Ground state of 16 particles with the Yukawa repulsion exp(−r)/r on an open cylinder

16 identical classical particles lie on the cylinder ρ = 1, 0 ≤ z ≤ 4 (ρ is the distance from the z axis). Each of the 120 pairs adds v = exp(−r)/r, with r the straight-line distance. Enclose the lowest energy E₀ over all configurations.

Bounds are rounded outwards (lower ones down, upper ones up). Gaps come from the printed bounds.

The tangent in r² at r = 3.27 gives v ≥ 0.036437 − 0.0023207r² (rounded outwards). All points lie in a ball of squared radius 5, so Σ_pairs r² ≤ 1280, and E₀ ≥ 1.40. A regular 16-gon at ρ = 1 has the distances 0.39, 0.765, 1.111, 1.414, 1.663, 1.848, 1.962, 2. Unrounded, they give v = 1.735, 0.6078, 0.2963, 0.1719, 0.1140, 0.08529, 0.07170, 0.06767, so E₀ ≤ 49.9.

The best of 600 numerical descents (point group C2h), with its particles grouped by place on the meridian, and with distances and energies from the unrounded positions:
particles | ρ | z | azimuths φ (°) | nearest r | Σv within
5 | 1 | 0 | 0 72 143 216 287 | 1.16 to 1.17 | 1.7057
3 | 1 | 1.44 to 1.48 | 72 190 313 | 1.48 | 0.3065
3 | 1 | 2.52 to 2.56 | 10 133 252 | 1.48 | 0.3065
5 | 1 | 4 | 36 107 180 252 323 | 1.16 to 1.17 | 1.7057
Pairs between rows add 1.2081 (1 with 2), 0.2988 (1 with 3), 0.0869 (1 with 4), 1.0440 (2 with 3), 0.2988 (2 with 4), 1.2081 (3 with 4). The total, verified and rounded up, gives E₀ ≤ 8.170.

Let K(x, x′) = Σ_m K_m(s, s′) cos m(φ − φ′), s being the place on the meridian. If each K_m is a positive semidefinite form in a few functions of s, then Σ_ij K, with i = j included, is a sum of squares. Subtracting it and sharing the one-body terms among the pairs gives E₀ ≥ 120 min [v − 2K(x, x′) + W(x) + W(x′)] with W = −K(x, x)/15. With functions adapted to the trial configuration above, a semidefinite program picks K at sampled positions, and the minimum is then bounded rigorously on small cells that cover all positions. Its dual, the relaxed optimum, is a pair distribution that no configuration need have. The table gives its (uncertified) particle count and mean z in zones cut midway between the rows above. Gaps are relative to 16a|v′(a)| = 9.21, with a = 1.17 the median nearest distance.
functions for m = 0, 1, … | relaxed optimum | lower bound | gap | seconds
4 3 | 5.22 at ≈0, 2.78 at 1.4, 2.79 at 2.59, 5.21 at 4 | 5.82 | 26% | 5.3
5 4 3 | 5.15 at 0.01, 2.85 at 1.47, 2.82 at 2.53, 5.18 at 3.99 | 7.385 | 8.5% | 5.4
7 6 5 4 1 | 4.77 at ≈0, 3.23 at 1.41, 3.22 at 2.59, 4.78 at 4 | 8.087 | 0.90% | 9.3
10 9 8 7 6 4 | 4.71 at ≈0, 3.29 at 1.39, 3.29 at 2.61, 4.71 at 4 | 8.130 | 0.43% | 13
13 12 11 10 10 8 7 5 2 | 4.73 at ≈0, 3.27 at 1.4, 3.27 at 2.6, 4.73 at 4 | 8.138 | 0.35% | 19

A harmonic costs nothing on a thin ring where its own sum vanishes. On the trial's first row of 5, the unrounded angles give Σ_ij cos m(φ − φ′) = 8×10⁻⁶, 0.004, 0.01, 8×10⁻⁵, 24.95, 0.0004, 0.05, 0.07 for m = 1 to 8. Of the best kernel's gap of 0.032 (with shares from unrounded values), 60% is the trial's Σ_ij K, led by m = 0 (43%), m = 3 (12%) and m = 5 (4%). Passing from sampled positions to whole cells loses 10%, and the rest is pairs above the minimum.

The number n of particles with 0.75 < z < 3.25 is 6 in the trial and 6.54 in the best kernel's relaxed optimum. Once n is fixed, pairs with two, one or no particles there can have separate minima. For n = 6 a new kernel gives 15 × 0.046137 + 60 × 0.070207 + 45 × 0.07176 ≥ 8.133. One more kernel is made for n = 0 to 5 together and one for n = 7 to 16 together (75 s in all), and each n takes the best bound from any kernel, the earlier ones included:
n | E, at least
0 to 3 | 8.540
4 | 8.429
5 | 8.287
6 | 8.138
7 | 8.159
8 | 8.240
9 to 16 | 8.323
Bounds above 8.170 rule out all but n = 6 and 7 for a ground state. In all, 8.138 ≤ E₀ ≤ 8.170, a gap of 0.35% against the tangent's 74%.